Li₃H⁹⁺ as a centred triangle: a lower bound from the local energy of a combination of Slater functions

An electron moves around these fixed nuclei, with positions (x, y, z) in bohr:
  1: charge 1 at (0, 0, 0)
  2: charge 3 at (1, 0, 0)
  3: charge 3 at (−0.5, 0.87, 0)
  4: charge 3 at (−0.5, −0.87, 0)
E is the ground-state energy. In atomic units, without the constant repulsion between the nuclei, H = −∇²/2 + V, where V is the sum over the nuclei of −(charge)/(distance from the nucleus). Write Δ for ∇².
A variational calculation with many Gaussians gives E ≈ −9.6767 (computed). The task is to prove a lower bound without a basis set.

Terms that are alike share a coefficient, and are written as sums:
  Σ is over all the nuclei
  Σ_A is over nucleus 1
  Σ_B is over nuclei 2, 3 and 4
  Σ_K is over the pairs (1, 2), (1, 3) and (1, 4), 1.0 apart
Inside a sum, a is the electron's distance from the first nucleus and b from the second. So |∇a| = 1 and Δa = 2/a, and c = ∇a·∇b is the cosine of the angle between the directions to the two nuclei. Also r² = x² + y² + z².

For a positive function P, which may have cusps but no kink across a surface, the local energy of φ = P is
  W = Hφ/φ = V − ΔP/(2P).
For any state ψ, integration by parts gives ⟨ψ|H − W|ψ⟩ = ∫|∇ψ − ψ∇φ/φ|²/2 ≥ 0, so E ≥ inf W (Barta's inequality). If P is a linear combination of fixed functions, W ≥ a given bound is one linear constraint on the coefficients for each point, so the best bound comes from linear programs, and needs no integrals. Only a few constraints are active. Adding a multiple of f to P changes W at the rate ((V − W)f − Δf/2)/P. The sum of these rates, weighted by the active constraints' Lagrange multipliers, is the rate at which the best bound starts to change, so it gives the coefficient's sign. The exception is an f that outgrows P far away, as a negative coefficient would then make P negative. Limits are for ε → 0⁺. Where W diverges, the constraint is that its leading coefficient is not negative, and the rates are those of that coefficient. The rates use the printed coefficients. Multipliers and optimized values are only computed. The multipliers add up to 1, apart from those where W diverges, and negligible ones are left out. “Proved” means that P > 0 and W ≥ the bound were verified for all configurations by interval arithmetic on boxes, with 1/r as a coordinate far away, and with each pole bounded through its coefficient. Proved bounds are rounded down, and the gaps and their percentages come from the bounds and E as printed.

Far away, W tends to −k²/2 if P falls off as exp(−kr), so the bound can only approach E if k ≤ √(−2E) ≈ 4.40. Start with equal orbitals on all the nuclei, P = Σ(exp(−4a)). At a nucleus, W has a pole with coefficient 4/P minus the charge. For one nucleus of each kind:
  nucleus 1: P ≈ 1.054, coefficient 2.795
  nucleus 2: P ≈ 1.020, coefficient 0.922
No pole is negative, and E ≥ −12.9 is proved, which leaves a gap of 3.2 to the computed E. W is lowest at (0.4, 0.6, 0), 0.72 from nucleus 1, which is constraint (1).

Each new term comes from a scan of simple ones, with exponents and constants sized from the variational calculation. Every candidate in turn is added, with all the coefficients roughly optimized, and is set aside if that fails or makes them very large. One of the rest is picked by how close its bound comes to the computed E, with a penalty for a long formula. The other candidates shown are sampled afterwards, favouring those that gain, but leaving out any that beat it or nearly tie. Pairs of the candidates shown are tried too, though some may be skipped. A pair is kept only if it looks clearly better than those tried that include the term picked and have no tiny coefficient. The search also tries dropping a term that it added earlier. These tries are reported only when they are adopted.

Round 1. About 50 candidates are tried for a term βf, including these:
  f = Σ_K(exp(−2a − 2b)), Δf = Σ_K((−4/a − 4/b + 8 + 8c) exp(−2a − 2b)).
  f = Σ_K((a − b)² exp(−2a − 2b)), Δf = Σ_K((4(a − b)/a − 4(a − b)²/a − 4(a − b)/b − 4(a − b)²/b + 4(1 − c) + 8(1 + c)(a − b)²) exp(−2a − 2b)).
  f = Σ_K((b² − a²) exp(−6b)), Δf = Σ_K((12a²/b − 36b − 36a² + 24ac + 36b²) exp(−6b)).
  f = Σ_K(b² exp(−4a)), Δf = Σ_K((6 − 8b²/a + 16b² − 16bc) exp(−4a)). It outgrows P far away, so β ≥ 0.
With all the coefficients optimized again:
  f | rate at (1) | best β | bound
  Σ_K(exp(−2a − 2b)) | 2.1 | 5.5 | −11.1
  Σ_K((a − b)² exp(−2a − 2b)) | −0.90 | −1.1 | −11.8
  Σ_K((b² − a²) exp(−6b)) | 0.54 | 0.31 | −12.7
  Σ_K(b² exp(−4a)) | 5.3 | 0.10 | −12.8
Keep Σ_K(exp(−2a − 2b)), so that P = Σ(exp(−4a)) + β Σ_K(exp(−2a − 2b)).
With β = 5, E ≥ −11.1 is proved, which leaves a gap of 1.4.

Round 2. About 50 candidates are tried for a term γf, including these:
  f = Σ_K(exp(−4a)/(0.5 + b)), Δf = Σ_K((−8/(a(0.5 + b)) + 16/(0.5 + b) − 2/(b(0.5 + b)²) + 8c/(0.5 + b)² + 2/(0.5 + b)³) exp(−4a)).
  f = Σ_A(a² exp(−4a)), Δf = Σ_A((6 − 24a + 16a²) exp(−4a)). It outgrows P far away, so γ ≥ 0.
  f = Σ_K(exp(−4a − 2b)), Δf = Σ_K((−8/a − 4/b + 20 + 16c) exp(−4a − 2b)).
  f = Σ_K((a + b) exp(−2a − 2b)), Δf = Σ_K((2/a + 2/b − 16 − 4a/b − 4b/a + 8a + 8b − 8c + 8ac + 8bc) exp(−2a − 2b)). It outgrows P far away, so γ ≥ 0.
With all the coefficients optimized again:
  f | best γ | bound
  Σ_K(exp(−4a)/(0.5 + b)) | −0.87 | −10.82
  Σ_A(a² exp(−4a)) | 2.6 | −10.75
  Σ_K(exp(−4a − 2b)) | −4.3 | −10.66
  Σ_K((a + b) exp(−2a − 2b)) | 0.85 | −10.59
Keep Σ_K((a + b) exp(−2a − 2b)), so that P = Σ(exp(−4a)) + β Σ_K(exp(−2a − 2b)) + γ Σ_K((a + b) exp(−2a − 2b)).
With γ = 0.8 and β = 2, E ≥ −10.6 is proved, which leaves a gap of 0.92.
At the optimum, the active constraint is:
  (1) (0.89, 0.34, 0), 0.36 from nucleus 2: multiplier 1

Round 3. About 50 candidates are tried for a term δf, including these:
  f = Σ_A(exp(−4a)/(2 + a)), Δf = Σ_A((−8/(a(2 + a)) + 16/(2 + a) − 2/(a(2 + a)²) + 8/(2 + a)² + 2/(2 + a)³) exp(−4a)).
  f = Σ_K(exp(−2a − 2b)/(a + b)), Δf = Σ_K((−4/(a(a + b)) − 4/(b(a + b)) + 8(1 + c)/(a + b) − 2/(a(a + b)²) − 2/(b(a + b)²) + 8(1 + c)/(a + b)² + 4(1 + c)/(a + b)³) exp(−2a − 2b)).
  f = Σ_K(exp(−3.2a − 0.8b)), Δf = Σ_K((−6.4/a − 1.6/b + 0.64(17 + 8c)) exp(−3.2a − 0.8b)).
  f = Σ_B(a exp(−6a)), Δf = Σ_B((2/a − 24 + 36a) exp(−6a)).
  f = Σ_K((a − b) exp(−4a)), Δf = Σ_K((2/a − 2/b − 16 + 8b/a + 16a − 16b + 8c) exp(−4a)).
  f = Σ_K((a − b)² exp(−2a − 2b)).
  f = Σ_K((b − a) exp(−4b)), Δf = Σ_K((−2/a + 2/b − 16 + 8a/b − 16a + 16b + 8c) exp(−4b)).
With all the coefficients optimized again:
  f | rate at (1) | best δ | bound
  Σ_A(exp(−4a)/(2 + a)) | −0.10 | −2.1 | −10.37
  Σ_K(exp(−2a − 2b)/(a + b)) | −0.13 | −0.32 | −10.56
  Σ_K(exp(−3.2a − 0.8b)) | −0.46 | −1.1 | −10.02
  Σ_B(a exp(−6a)) | 0.41 | 0.27 | −10.50
  Σ_K((a − b) exp(−4a)) | 0.46 | 0.30 | −10.45
  Σ_K((a − b)² exp(−2a − 2b)) | 0.014 | no gain (meaning under about 1% of what is left to gain)
  Σ_K((b − a) exp(−4b)) | 0.71 | 0.20 | −10.44
Keep Σ_K(exp(−3.2a − 0.8b)), so that P = Σ(exp(−4a)) + β Σ_K(exp(−2a − 2b)) + γ Σ_K((a + b) exp(−2a − 2b)) + δ Σ_K(exp(−3.2a − 0.8b)).
With δ = −1.14, γ = 1.3 and β = 1.6, E ≥ −10.03 is proved, which leaves a gap of 0.35.
At the optimum, the active constraints are:
  (1) (0.92, 0.38, 0), 0.39 from nucleus 2: multiplier 0.95
  (2) (0.19, 0, 0), 0.19 from nucleus 1: multiplier 0.05

Round 4. So far k = 4. Try other values in P = Σ(exp(−ka)) + β Σ_K(exp(−0.5ka − 0.5kb)) + γ Σ_K((a + b) exp(−0.5ka − 0.5kb)) + δ Σ_K(exp(−0.8ka − 0.2kb)), optimizing the coefficients for each:
  k = 3.1: −11.64
  k = 3.5: −10.18
  k = 3.8: −9.95
  k = 4: −10.02
  k = 4.1: −10.07
  k = 4.3: −10.30
Keep k = 3.8, so that P = Σ(exp(−3.8a)) + β Σ_K(exp(−1.9a − 1.9b)) + γ Σ_K((a + b) exp(−1.9a − 1.9b)) + δ Σ_K(exp(−3.04a − 0.76b)).
With δ = −1.1, γ = 0.8 and β = 1.96, E ≥ −9.96 is proved, which leaves a gap of 0.28.
At the optimum, the active constraints are:
  (1) (0.89, 0.32, 0), 0.34 from nucleus 2: multiplier 0.8
  (2) (0, 0, 0.32), 0.32 from nucleus 1: multiplier 0.17
  (3) (0.4, 0.6, 0), 0.72 from nucleus 1: multiplier 0.03

Round 5. About 50 candidates are tried for a term ηf, including these:
  f = Σ_A(a² exp(−3.8a)), Δf = Σ_A((6 − 22.8a + 14.44a²) exp(−3.8a)). It outgrows P far away, so η ≥ 0.
  f = Σ_A(exp(−3.8a)/(0.5 + a)), Δf = Σ_A((−7.6/(a(0.5 + a)) + 14.44/(0.5 + a) − 2/(a(0.5 + a)²) + 7.6/(0.5 + a)² + 2/(0.5 + a)³) exp(−3.8a)).
  f = Σ_K((a − b)² exp(−1.9a − 1.9b)), Δf = Σ_K((4(a − b)/a − 3.8(a − b)²/a − 4(a − b)/b − 3.8(a − b)²/b + 4(1 − c) + 7.22(1 + c)(a − b)²) exp(−1.9a − 1.9b)).
  f = Σ_K(exp(−3.8a − 1.9b)), Δf = Σ_K((−7.6/a − 3.8/b + 3.61(5 + 4c)) exp(−3.8a − 1.9b)).
With all the coefficients optimized again:
  f | rates at (1), (2), (3) | weighted sum | best η | bound
  Σ_A(a² exp(−3.8a)) | −0.096, −0.17, 0.31 | −0.096 | no gain
  Σ_A(exp(−3.8a)/(0.5 + a)) | −0.32, 0.48, −0.75 | −0.20 | −0.033 | −9.950
  Σ_K((a − b)² exp(−1.9a − 1.9b)) | −0.011, 1.2, −0.47 | 0.18 | 0.81 | −9.882
  Σ_K(exp(−3.8a − 1.9b)) | −0.14, 0.19, −0.32 | −0.089 | −0.23 | −9.939
Keep Σ_K((a − b)² exp(−1.9a − 1.9b)), so that P = Σ(exp(−3.8a)) + β Σ_K(exp(−1.9a − 1.9b)) + γ Σ_K((a + b) exp(−1.9a − 1.9b)) + δ Σ_K(exp(−3.04a − 0.76b)) + η Σ_K((a − b)² exp(−1.9a − 1.9b)).
With η = 0.8, δ = −1.6, γ = 1.2 and β = 2.58, E ≥ −9.89 is proved, which leaves a gap of 0.21.
At the optimum, the active constraints are:
  (1) (0.99, 0.24, 0), 0.24 from nucleus 2: multiplier 0.49
  (2) (0.3, 0.5, 0), 0.58 from nucleus 1: multiplier 0.41
  (3) (0.26, 0, 0), 0.26 from nucleus 1: multiplier 0.1

Round 6. About 45 candidates are tried for a term ζf, including these:
  f = z² exp(−3.8√(1 + r²))/(1 + r²), Δf = (2/(1 + r²) − 26.6z²/((1 + r²)√(1 + r²)) − 14z²/(1 + r²)² + 14.44r²z²/(1 + r²)² + 19r²z²/((1 + r²)²√(1 + r²)) + 8r²z²/(1 + r²)³) exp(−3.8√(1 + r²)).
  f = Σ_K((b² − a²) exp(−10b)), Δf = Σ_K((20a²/b − 60b − 100a² + 40ac + 100b²) exp(−10b)).
  f = Σ_K(ab exp(−3a − 3b)), Δf = Σ_K((2a/b + 2b/a − 6a(2 + c) − 6b(2 + c) + 2c + 18ab(1 + c)) exp(−3a − 3b)).
  f = exp(−6√(1 + r²)), Δf = (36r²/(1 + r²) + 6r²/((1 + r²)√(1 + r²)) − 18/√(1 + r²)) exp(−6√(1 + r²)).
  f = Σ_K((a − b) exp(−3.8a)), Δf = Σ_K((2/a − 2/b − 15.2 + 7.6b/a + 14.44a − 14.44b + 7.6c) exp(−3.8a)).
  f = Σ_K(exp(−3a − 3b)), Δf = Σ_K((−6/a − 6/b + 18 + 18c) exp(−3a − 3b)).
One more from the sample is left out, because its weighted sum of rates is unreliable.
With all the coefficients optimized again:
  f | rates at (1), (2), (3) | weighted sum | best ζ | bound
  z² exp(−3.8√(1 + r²))/(1 + r²) | −0.0027, −0.019, −0.026 | −0.012 | −3.5 | −9.844
  Σ_K((b² − a²) exp(−10b)) | 1.8, −0.0000026, −0.00018 | 0.88 | 0.016 | −9.870
  Σ_K(ab exp(−3a − 3b)) | −0.035, 0.079, 0.034 | 0.019 | 1.7 | −9.868
  exp(−6√(1 + r²)) | −0.0026, 0.0039, 0.012 | 0.0015 | 14 | −9.872
  Σ_K((a − b) exp(−3.8a)) | 0.34, 1.6, −4.1 | 0.41 | 0.033 | −9.870
  Σ_K(exp(−3a − 3b)) | −0.080, −0.14, 0.72 | −0.025 | −1.1 | −9.859
Keep z² exp(−3.8√(1 + r²))/(1 + r²), so that P = Σ(exp(−3.8a)) + β Σ_K(exp(−1.9a − 1.9b)) + γ Σ_K((a + b) exp(−1.9a − 1.9b)) + δ Σ_K(exp(−3.04a − 0.76b)) + η Σ_K((a − b)² exp(−1.9a − 1.9b)) + ζz² exp(−3.8√(1 + r²))/(1 + r²).
With ζ = −3.5, η = 0.9, δ = −1.63, γ = 1.22 and β = 2.57, E ≥ −9.847 is proved, which leaves a gap of 0.17.

So far, P = Σ(exp(−3.8a)) + 2.57 Σ_K(exp(−1.9a − 1.9b)) + 1.22 Σ_K((a + b) exp(−1.9a − 1.9b)) − 1.63 Σ_K(exp(−3.04a − 0.76b)) + 0.9 Σ_K((a − b)² exp(−1.9a − 1.9b)) − 3.5z² exp(−3.8√(1 + r²))/(1 + r²)
gives E ≥ −9.847. The gap is 1.8% of the binding energy, −E.

The search went further. Those steps are left out, as each gained little or was not proved, but they did lead to a better bound. The best one proved is E ≥ −9.827, which leaves a gap of 0.15, and comes from
  P = Σ(exp(−3.8a)) + 2.53 Σ_K(exp(−1.9a − 1.9b)) + 1.244 Σ_K((a + b) exp(−1.9a − 1.9b)) − 1.6 Σ_K(exp(−3.04a − 0.76b)) + 0.85 Σ_K((a − b)² exp(−1.9a − 1.9b)) − 3.5z² exp(−3.8√(1 + r²))/(1 + r²) + 0.1 Σ_B(a exp(−6a)).